An electron in a hexagonal nanocrystal with 19 facets

In nm, the crystal is cut out by x ≤ 3, z ≤ 3, x + z ≤ 5 and 2x − z ≤ 6, with their images under rotations by 60° about z. Bound the lowest eigenvalue λ of the continuum −∇² with hard walls, and the confinement energy 38.1λ/m meV for an effective mass of m = 0.04 electron masses.

Bounds are rounded outwards (lower ones down, upper ones up). Gaps, percentages and energies in meV come from the printed bounds.

facet | copies | corners | area | distance from (0, 0, 1/2) | copies×area/distance
x = 3 | 6 | (3, −√3, 0), (3, √3, 0), (3, √3, 2), (3, −√3, 2) | 4√3 | 3 | 8√3
z = 3 | 1 | (−2, −2√3/3, 3), (0, −4√3/3, 3), (2, −2√3/3, 3), (2, 2√3/3, 3), (0, 4√3/3, 3), (−2, 2√3/3, 3) | 8√3 | 5/2 | 16√3/5
x + z = 5 | 6 | (3, −√3, 2), (3, √3, 2), (2, 2√3/3, 3), (2, −2√3/3, 3) | 5√6/3 | 9√2/4 | 40√3/9
2x − z = 6 | 6 | (0, 0, −6), (3, √3, 0), (3, −√3, 0) | 3√15 | 13√5/10 | 180√3/13

The volume is 24√3 + 20√3/3 + 15√3 + 39√3 = 254√3/3, and a ball of that volume has a lower level (Faber–Krahn), so λ ≥ 0.9222. A trial state that is constant on scaled copies of the surface gives λ ≤ π²Σ(area/distance)/(3×volume) ≈ π²×51.079/(3×146.65), at most 1.146.

The section at height z has the area S = 18√3 + 6√3 z + √3 z²/2 for −6 ≤ z ≤ 0, 18√3 for 0 ≤ z ≤ 2 and 50√3 − 20√3 z + 2√3 z² for 2 ≤ z ≤ 3. By Faber–Krahn in the plane it costs at least V = (2.4048255…)²π/S, so the lowest level of −f″ + Vf is a lower bound. With each slab's least V, integrate −f″ + Vf = 0.913f downwards from f(3) = 0:

down to z | largest S | V ≥ | −f′/f
2.5 | 21.65 | 0.839 | 1.99
2 | 31.18 | 0.582 | 0.899
1.5 | 31.18 | 0.582 | 0.498
1 | 31.18 | 0.582 | 0.261
0.5 | 31.18 | 0.582 | 0.080
0 | 31.18 | 0.582 | −0.087
−0.5 | 31.18 | 0.582 | −0.269
−1 | 26.20 | 0.693 | −0.441
−1.5 | 21.65 | 0.839 | −0.615
−2 | 17.54 | 1.03 | −0.801
−2.5 | 13.86 | 1.31 | −0.994
−3 | 10.61 | 1.71 | −1.16
−3.5 | 7.794 | 2.33 | −1.10
−4 | 5.413 | 3.35 | −0.140
−4.5 | 3.464 | 5.24 | 1.56
−5 | 1.949 | 9.32 | 2.81
−5.5 | 0.8660 | 20.9 | 4.45
−6 | 0.2165 | 83.9 | 9.11

With no node, λ ≥ 0.913. Among states even under x → −x and y → −y, Liu's Crouzeix–Raviart bound (11530 faces) puts the first two levels above 0.925 and 1.66. Given the second, Lehmann–Goerisch turns each Ritz upper bound into a lower one, here with polynomials on 67 tetrahedra:

degree | functions | lower | upper | gap/upper | time
2 | 87 | 0.966 | 1.021 | 5.4% | 20 ms
3 | 295 | 0.9974 | 0.9996 | 0.22% | 40 ms
4 | 702 | 0.99847 | 0.99897 | 0.050% | 0.1 s
6 | 2381 | 0.998751 | 0.998823 | 0.0072% | 0.5 s

With 0.998751 ≤ λ ≤ 0.998823, the energy is 951.310 to 951.379 meV, of which Faber–Krahn proves 92% and the slices 91%. The lowest level that is odd under x → −x lies in [2.0335, 2.0369], by the same method, so it is 985.5 to 988.9 meV higher.